Landau levels with both Rashba and Dresselhaus coupling

An electron in the continuum plane has H = ½π² + (σ_xπ_y − σ_yπ_x) + 0.1(σ_xπ_x − σ_yπ_y) − 0.05σ_z, with π = p + 0.25(−y, x) for a field B = 0.5, Pauli matrices σ and ħ = m = e = 1. With n the Landau index, the parity (−1)ⁿσ_z is conserved. Enclose E, the lowest Landau level of parity +1.

Bounds, including intermediate ones, are rounded outwards (lower ones down, upper ones up). Relative gaps and percentages come from the printed numbers.

The state (n, σ_z) has energy ½(n + ½) − 0.05σ_z. The Rashba term joins (n, ↑) to (n + 1, ↓), with the squared element 2·0.5·1²(n + 1) = (n + 1). The Dresselhaus term joins (n, ↓) to (n + 1, ↑), with 0.01(n + 1). The sector is a chain with energies aᵢ and bonds bᵢ from i to i + 1:
i | n, spin | aᵢ | bᵢ²
0 | 0, ↑ | 0.2 | 1
1 | 1, ↓ | 0.8 | 0.02
2 | 2, ↑ | 1.2 | 3
3 | 3, ↓ | 1.8 | 0.04
4 | 4, ↑ | 2.2 | 5
5 | 5, ↓ | 2.8 | 0.06
6 | 6, ↑ | 3.2 | 7
7 | 7, ↓ | 3.8 | 0.08

Completing the square on the lowering operator leaves 0.25 − 0.05 − 2 = −1.8 for ↑ and 0.25 + 0.05 − 0.02 = 0.28 for ↓, so H ≥ −1.8.

Cutting the chain gives upper bounds. For lower bounds, Cauchy–Schwarz trades each bond b of the tail for shifts −w and −b²/w of its two sites. If the tail then stays above ε, there are at most as many levels below ε as negative pivots dᵢ = aᵢ − ε − bᵢ²/dᵢ₊₁.

Keep 3 sites, with w alternating between 2 and 0.039 from b₂ on. Site 3 becomes 1.8 − 0.039 − 3/2 ≥ 0.26, and site 4 becomes 2.2 − 2 − 0.04/0.039 ≥ −0.83. Every two sites these rise by 0 and 0.49. At ε = −0.84:
  d₂ = 2.04 − 2 ≈ 0.0400
  d₁ = 1.64 − 0.02/0.0400 ≈ 1.14
  d₀ = 1.04 − 1/1.14 ≈ 0.16
With no negative pivots, E ≥ −0.84. The plain cut at ε = −0.54 has
  d₂ = 1.74
  d₁ = 1.34 − 0.02/1.74 ≈ 1.3285
  d₀ = 0.74 − 1/1.3285 ≈ −0.013
With one negative pivot, E ≤ −0.54.

Keep 6 sites, with w alternating between 0.035 and 2 from b₅ on. Site 6 becomes 3.2 − 2 − 0.06/0.035 ≥ −0.5142858, and site 7 becomes 3.8 − 0.035 − 7/2 ≥ 0.2650000. Every two sites these rise by 0.43 and 0. At ε = −0.5593787:
  d₅ = 3.3593787 − 0.035 ≈ 3.3243787
  d₄ = 2.7593787 − 5/3.3243787 ≈ 1.2553383
  d₃ = 2.3593787 − 0.04/1.2553383 ≈ 2.32751478
  d₂ = 1.7593787 − 3/2.32751478 ≈ 0.47045026
  d₁ = 1.3593787 − 0.02/0.47045026 ≈ 1.31686624
  d₀ = 0.7593787 − 1/1.31686624 ≈ 0.00000013
With no negative pivots, E ≥ −0.5593787. The plain cut at ε = −0.5593717 has
  d₅ = 3.3593717
  d₄ = 2.7593717 − 5/3.3593717 ≈ 1.2709981
  d₃ = 2.3593717 − 0.04/1.2709981 ≈ 2.32790037
  d₂ = 1.7593717 − 3/2.32790037 ≈ 0.47065675
  d₁ = 1.3593717 − 0.02/0.47065675 ≈ 1.31687789
  d₀ = 0.7593717 − 1/1.31687789 ≈ −0.00000015
With one negative pivot, E ≤ −0.5593717.

In exact arithmetic, with gaps relative to the cyclotron energy 0.5:
sites | first w | lower | upper | relative gap | seconds
1 | 2 | −1.9 | 0.3 | 4.4 | 0.03
2 | 0.66 | −0.84 | −0.54 | 0.60 | 0.04
3 | 2 | −0.84 | −0.54 | 0.60 | 0.04
4 | 0.053 | −0.55976 | −0.55884 | 0.0018 | 0.04
5 | 2 | −0.55976 | −0.55908 | 0.0014 | 0.04
6 | 0.035 | −0.5593787 | −0.5593717 | 1.4e-5 | 0.04
8 | 0.029 | −0.559377231 | −0.559377202 | 5.8e-8 | 0.04

The eigenstate's weights on sites 0 to 5 are about 0.6029, 0.3476, 0.0314, 0.0174, 4.4e-4 and 2.0e-4 (uncertified). The unrounded weights of all sites give ⟨σ_z⟩ ≈ 0.269. Second-order perturbation theory from site 0 gives 0.2 − 1/0.6 ≈ −1.467, which is below the best lower bound by 182% of 0.5.

The first three levels of each parity:
parity | level | lower | upper
+1 | 1 | −0.55938 | −0.55937
+1 | 2 | −0.26749 | −0.26748
+1 | 3 | 0.23183 | 0.23184
−1 | 1 | −0.47035 | −0.47034
−1 | 2 | −0.03454 | −0.03453
−1 | 3 | 0.30648 | 0.30649
The ground level has parity +1, and the first gap lies between 0.08902 and 0.08904, against 0.1 without spin–orbit coupling.